Completing the square for Li₂H₄⁹⁺ as a centred square pyramid

Nucleus 1 (charge 3) is at (0,0,0); nuclei 2–5 (charge 1) are at height z = 0, 0.6 from the z axis, at azimuths 0°, 90°, 180° and 270°; nucleus 6 (charge 3) is at (0,0,0.72). They are held fixed. An electron in ℝ³, at distances r₁, …, r₆ from them, has H = −½Δ − 3/r₁ − 1/r₂ − 1/r₃ − 1/r₄ − 1/r₅ − 3/r₆ in atomic units. We bound its ground energy E from below by an inequality that holds point by point.

Bounds are rounded outwards (lower ones down, upper ones up). Gaps, and the percentages of them closed, come from the printed numbers.

For any real vector field F, ‖∇ψ + Fψ‖² ≥ 0 shows that E is at least the infimum of W = V + ½div F − ½|F|², V being H's potential. With unit vectors uᵢ pointing away from the nuclei, div uᵢ = 2/rᵢ. So F = 3u₁ + u₂ + u₃ + u₄ + u₅ + 3u₆ cancels V exactly, but reaches |F| = 10 far away and proves only E ≥ −50.

The point group C₄v makes the sites within {2–5} equivalent. The distances are
site | to 1 | to 2 | to 3 | to 4 | to 5 | to 6
1 | 0 | 0.6 | 0.6 | 0.6 | 0.6 | 0.72
2 | 0.6 | 0 | 0.849 | 1.2 | 0.849 | 0.937
6 | 0.72 | 0.937 | 0.937 | 0.937 | 0.937 | 0

Keep those cusps but let F = Σ fᵢuᵢ weaken with tᵢ = rᵢ/(rᵢ + 0.6). Then V + ½div F = Σ [(fᵢ − Zᵢ)/rᵢ + ½uᵢ·∇fᵢ], Zᵢ being the charges. Tuning the coefficients, and then searching among round ones nearby, gives
f₁ = 3 − 2t₁ + 2.5t₁(t₂+t₃+t₄+t₅) + 4.5t₁t₆,
f₂ = 1 − 3t₂ − 3t₂² + 1.5t₂t₁ − 1.5t₂(t₃+t₅) + 3t₂t₄ + t₂t₆,
f₆ = 3 − 2.5t₆ − 4.5t₆² + 4t₆t₁,
and the others by symmetry. Far away every t is 1, so Σ fᵢ = 15.5 + 4×(−2.5) + 0 = 5.5 and W = −15.125. At some nearer points, in floating point, with W from the two rounded columns before it:
point | all tᵢ | all fᵢ | V + ½div F | ½F² | W
centroid | 0.17 0.50 0.50 0.50 0.50 0.50 | 3.88 −0.90 −0.90 −0.90 −0.90 0.96 | −13.211 | 2.460 | −15.671
midway 1–2 | 0.33 0.33 0.53 0.60 0.53 0.57 | 4.84 0.09 −0.76 −1.59 −0.76 0.90 | −10.912 | 4.327 | −15.239
midway 1–6 | 0.38 0.54 0.54 0.54 0.54 0.38 | 4.90 −0.98 −0.98 −0.98 −0.98 1.99 | −13.727 | 0.399 | −14.126
midway 2–3 | 0.41 0.41 0.41 0.61 0.61 0.58 | 5.38 −0.14 −0.14 −1.41 −1.41 0.98 | −9.626 | 6.015 | −15.641
midway 2–6 | 0.44 0.44 0.56 0.62 0.56 0.44 | 5.37 −0.33 −0.95 −1.54 −0.95 1.81 | −11.483 | 3.962 | −15.445
At a nucleus W stays finite, but can depend on the direction of approach: −14.91 ± 0.93 at 1, −13.41 ± 1.50 at 2 and −14.57 ± 1.23 at 6. The lowest value that a search finds is −15.944, at the distances 0.23, 0.77, 0.49, 0.49, 0.77, 0.66 from the nuclei. Points prove nothing between them, so interval arithmetic covers space, up to symmetry, with about 100000 boxes, and proves W ≥ −15.95 in all of them and beyond. Hence E ≥ −15.95.

W is concave in the coefficients, so tuning them is a convex problem. The proved floors below come from unrounded coefficients, tuned with a penalty on their size and a margin far away to spare boxes; the last column is the optimum without those, on sample points and uncertified. If ten million boxes give no proof, the penalty is raised, and the table counts only the last try. Gaps are measured from the top of −15.421 ≤ E ≤ −15.409, which 16 Sturmian shells give in 2.7 s.
terms in fᵢ | coefficients | E ≥ | gap/(−E) | boxes | time | optimum
tᵢ | 3 | −22.4 | 45% | 3000 | 0.7 s | −22.3
up to tᵢ² | 6 | −19.9 | 29% | 7000 | 0.7 s | −19.7
up to tᵢ⁴ | 12 | −17.2 | 12% | 2000000 | 6.2 s | −17.0
up to tᵢ², tᵢtⱼ | 14 | −15.73 | 2.1% | 600000 | 7.3 s | −15.71
up to tᵢ³, tᵢtⱼ | 17 | −15.7 | 1.9% | 2000000 | 21 s | −15.68
up to tᵢ⁴, tᵢtⱼ, tᵢ²tⱼ, tᵢtⱼ² | 36 | −15.54 | 0.85% | 5000000 | 47 s | −15.46

From the optimum −19.7, two more powers of tᵢ close 63% of the gap, and the products tᵢtⱼ instead close 93%. Leaving out one product and its symmetric partners lowers the optimum −15.71 to −16.18 for t₁t₆ (0.72 apart), −15.80 for t₁t₂ (0.6 apart), −15.79 for t₂t₃ (0.849 apart) and −15.78 for t₂t₆ (0.937 apart), but widens the fourth row's optimal gap by under a fifth for t₂t₄ (1.2 apart).